Metropolis dynamics of a binary source with two bits of memory

A doubly infinite stationary sequence of bits continues with a 1 after 00, 01, 10 and 11 with probabilities 2/3, 3/4, 2/3 and 1/4. Each site flips at the rate min(1, new probability/old probability). Bound the generator's gap Δ in equilibrium.

All bounds are rounded outwards (lower ones down, upper ones up), and the certificate's g − Σa is rounded down. The percentage width comes from the printed bounds, as does the percentage after “at least”, which is rounded down.

Minus the generator is H = Σhᵢ, where hᵢ flips site i (the dot), and is a projector times the sum g of its two rates:
context | 0 → 1 | 1 → 0 | g
00·00 00·01 10·00 10·01 | 1 | 2/3 | 5/3
00·10 01·00 01·01 10·10 | 1 | 4/27 | 31/27
00·11 10·11 11·00 11·01 | 3/4 | 1 | 7/4
01·10 | 1 | 8/27 | 35/27
01·11 11·10 | 3/8 | 1 | 11/8
11·11 | 1/24 | 1 | 25/24

Path coupling gives Δ ≥ κ if a one-site difference between two copies always heals faster, by κ, than it spreads. It spreads to a neighbour at the difference of that neighbour's two flip rates. The worst contexts, one for each net rate:
context | healing rate | spreading rates at offsets −2,−1,1,2 | net
0001·1100 | 11/8 | 1/4, 1/3, 23/27, 23/27 | −197/216
0011·1011 | 11/8 | 23/27, 23/27, 1/3, 1/3 | −215/216
0011·1010 | 11/8 | 23/27, 23/27, 1/3, 5/8 | −139/108
0011·1110 | 25/24 | 23/27, 23/27, 0, 19/27 | −295/216
0011·1100 | 25/24 | 23/27, 23/27, 23/27, 23/27 | −511/216
So it fails.

On 2 free sites (in parentheses) between fixed ones, the slowest blocks of H are
00(00,01,10,11)00 (and 3 more with this spectrum): [[54,−27,−27,0], [−18,45,0,−27], [−18,0,45,−27], [0,−4,−4,8]]/27, characteristic polynomial x(3x − 5)(81x² − 321x + 226), eigenvalues 0, 0.916, 5/3, 3.05
01(00,01,10,11)10: [[432,−216,−216,0], [−32,113,0,−81], [−32,0,113,−81], [0,−216,−216,432]]/216, eigenvalues 0, 113/216, 2, 545/216
01(00,01,10,11)11 (and 1 more with this spectrum): [[378,−162,−216,0], [−216,297,0,−81], [−32,0,41,−9], [0,−216,−216,432]]/216, characteristic polynomial x(6912x³ − 36736x² + 57468x − 23885), eigenvalues 0, 0.658, 1.91, 2.74
11(00,01,10,11)11: [[36,−18,−18,0], [−24,25,0,−1], [−24,0,25,−1], [0,−24,−24,48]]/24, characteristic polynomial x(24x − 25)(48x² − 218x + 243), eigenvalues 0, 25/24, (109 − √217)/48, (109 + √217)/48

On 3 free sites, the slowest blocks of H are
00(000,001,010,011,100,101,110,111)10 (and 3 more with this spectrum): [[648,−216,−216,0,−216,0,0,0], [−32,410,0,−162,0,−216,0,0], [−144,0,576,−216,0,0,−216,0], [0,−216,−64,442,0,0,0,−162], [−144,0,0,0,576,−216,−216,0], [0,−144,0,0,−32,257,0,−81], [0,0,−32,0,−32,0,145,−81], [0,0,0,−216,0,−216,−216,648]]/216, eigenvalues 0, 0.571, 1.42, 1.83, 2.47, …
00(000,001,010,011,100,101,110,111)11 (and 3 more with this spectrum): [[594,−162,−216,0,−216,0,0,0], [−216,594,0,−162,0,−216,0,0], [−144,0,441,−81,0,0,−216,0], [0,−216,−216,594,0,0,0,−162], [−144,0,0,0,522,−162,−216,0], [0,−144,0,0,−216,441,0,−81], [0,0,−32,0,−32,0,73,−9], [0,0,0,−216,0,−216,−216,648]]/216, eigenvalues 0, 0.629, 1.51, 1.89, 2.67, …

A short certificate, checked exactly, is M = 0.5{h₁,h₂} + 0.5{h₂,h₃} + {h₁,h₃} + ΣᵢΣ_P aᵢ(P) g(P) Pᵢ ≥ 0, where h = Σg(P) P, with one projector P for each context:
context | g | a₁, a₂, a₃ | g − Σa
00·00 | 5/3 | 0, 1.65, −0.11 | 0.126
00·01 | 5/3 | −0.1, 1.9, −0.26 | 0.126
00·10, 01·00 | 31/27 | 0.8, −0.55, 0.77 | 0.128
00·11 | 7/4 | 0.8, 0, 0.83 | 0.12
01·01 | 31/27 | 0.2, 0.22, 0.6 | 0.128
01·10 | 35/27 | 0.4, 0.4, 0.37 | 0.126
01·11 | 11/8 | 0.95, 0.3, 0 | 0.125
10·00 | 5/3 | −0.2, 1.88, −0.14 | 0.126
10·01 | 5/3 | 0.6, 0.2, 0.74 | 0.126
10·10 | 31/27 | 0.59, 0.2, 0.23 | 0.128
10·11 | 7/4 | 0.8, 0.45, 0.38 | 0.12
11·00 | 7/4 | 0.85, −0.02, 0.8 | 0.12
11·01 | 7/4 | 0.4, 0.45, 0.78 | 0.12
11·10 | 11/8 | 0, 0.3, 0.95 | 0.125
11·11 | 25/24 | 0.35, 0.22, 0.35 | 0.121
The anticommutators have total weight 1 at each distance up to 2, as in H², and farther terms commute and have products ≥ 0. So the translates of M add up to at most H² − 0.12H, and Δ ≥ 0.12.

The transfer matrix on 00, 01, 10, 11 is [[4,8,0,0], [0,0,3,9], [4,8,0,0], [0,0,9,3]]/12. From x(x − 1)(12x² + 5x + 4) = 0 its top eigenvalue is 1, with left vector (1, 2, 2, 2) and right (1, 1, 1, 1). So P(000) = 1/21, P(001) = 2/21, P(010) = 1/14, P(011) = 3/14, P(100) = 2/21, P(101) = 4/21, P(110) = 3/14, P(111) = 1/14.

Upper bounds. A test function Σₓe^(ikx)uₓ gives Δ ≤ f/S, its Dirichlet form over its variance, per site. Below, [w] is 1 where the string w occurs and 0 elsewhere. For u = [0] at k = 2π/3, f sums probability × rate × |change|² over one direction of each move that contributes: 0(1→0)0 1/14 × 2/3 × 1; 0(1→0)10 9/56 × 4/27 × 1; 0(1→0)11 3/56 × 1 × 1; 01(1→0)0 9/56 × 4/27 × 1; 01(1→0)10 9/224 × 8/27 × 1; 01(1→0)11 3/224 × 1 × 1; 11(1→0) 1/14 × 1 × 1. S is the Fourier sum of the covariances at all distances. The best few distinct bounds from each length of string, with k the best multiple of π/2 or π/3 for each u:
u | mean | covariance at distance 0, 1, … | k | S | f | Δ ≤
[0] | 3/7 | 12/49, −2/49, −19/294 | 2π/3 | 60/133 | 55/224 | 209/384
[01] | 2/7 | 10/49, −4/49, −5/147 | 2π/3 | 58/133 | 31/96 | 0.741
[11] | 2/7 | 10/49, −1/98, −25/392 | 2π/3 | 46/133 | 19/96 | 0.573
[011] | 3/14 | 33/196, −9/196, −9/196 | 2π/3 | 93/266 | 89/336 | 0.758
[101] | 4/21 | 68/441, −16/441, −2/441 | 2π/3 | 52/171 | 163/864 | 0.621
[0110] | 9/56 | 423/3136, −81/3136, −81/3136, 27/784 | 2π/3 | 2421/8512 | 859/5376 | 0.562
Optimizing u on 3, 4, 5, 7, 9 sites (4, 8, 16, 64, 256 parameters, 0.6 s) gives Δ ≤ 0.406, 0.395, 0.392, 0.390, 0.390 at k = 5π/8.

Lower bounds. Let εₘ be the least nonzero level of m consecutive terms with the worst fixed boundary. Terms more than 2 apart commute, so their products are ≥ 0, and ‖h‖ ≤ 7/4. Squaring the block and adding its translates, as Knabe did, then gives Δ ≥ (mεₘ − 2² × 7/4)/(m − 2), which no length below makes positive. More flexibly, a semidefinite program makes Σᵢⱼhᵢhⱼ/(m − |i − j|) − γΣhᵢ/m + Y⊗1 − 1⊗Y ≥ 0 on the block, where Y acts on the excited states of m − 1 terms, within each class of strings that they connect. Over all translates Y cancels and only distant products are missing, so H² ≥ γH and Δ ≥ γ.
m | largest matrix | εₘ ≥ | that boundary | unknowns in Y | γ | seconds
3 | 8 | 0.5707 | 00…10 | 96 | 0.244 | 0.08
4 | 16 | 0.5205 | 11…11 | 448 | 0.325 | 0.1
5 | 32 | 0.4639 | 01…10 | 1920 | 0.357 | 2
6 | 64 | 0.4592 | 00…11 | 7936 | 0.373 | 93
7 | 128 | 0.4334 | 11…11 | – | not run | 0.2
8 | 256 | 0.4347 | 01…11 | – | not run | 0.8

What mattered at m = 5. Each version of that inequality is limited by a worst block state (uncertified), whose products at distance 0, 1, … add up to about the best γ, in units of its energy. With Y = 0 it has 16, 11, 46, 11, 16% of its energy on successive terms (averaged over degenerate states), whereas Y forces equal shares.
version | % of its energy in the leading contexts | products by distance | γ
Y = 0 | 01·01: 13, 10·10: 13, 10·11: 10, 11·01: 10, the rest: 53 (100% in all before rounding) | 1.418, −0.523, −0.802, 0.012, 0.002 | 0.106
no products beyond distance 2 | 01·01: 15, 10·10: 15, 10·11: 12, 11·01: 12, the rest: 46 | 1.404, −0.558, −0.553 | 0.293
full | 01·01: 14, 10·10: 14, 10·11: 13, 11·01: 13, the rest: 46 | 1.429, −0.531, −0.572, 0.023, 0.009 | 0.357

So 0.373 ≤ Δ ≤ 0.390, a width of 4.4% of the upper bound. The level ε₈ exceeds Δ by at least 11%.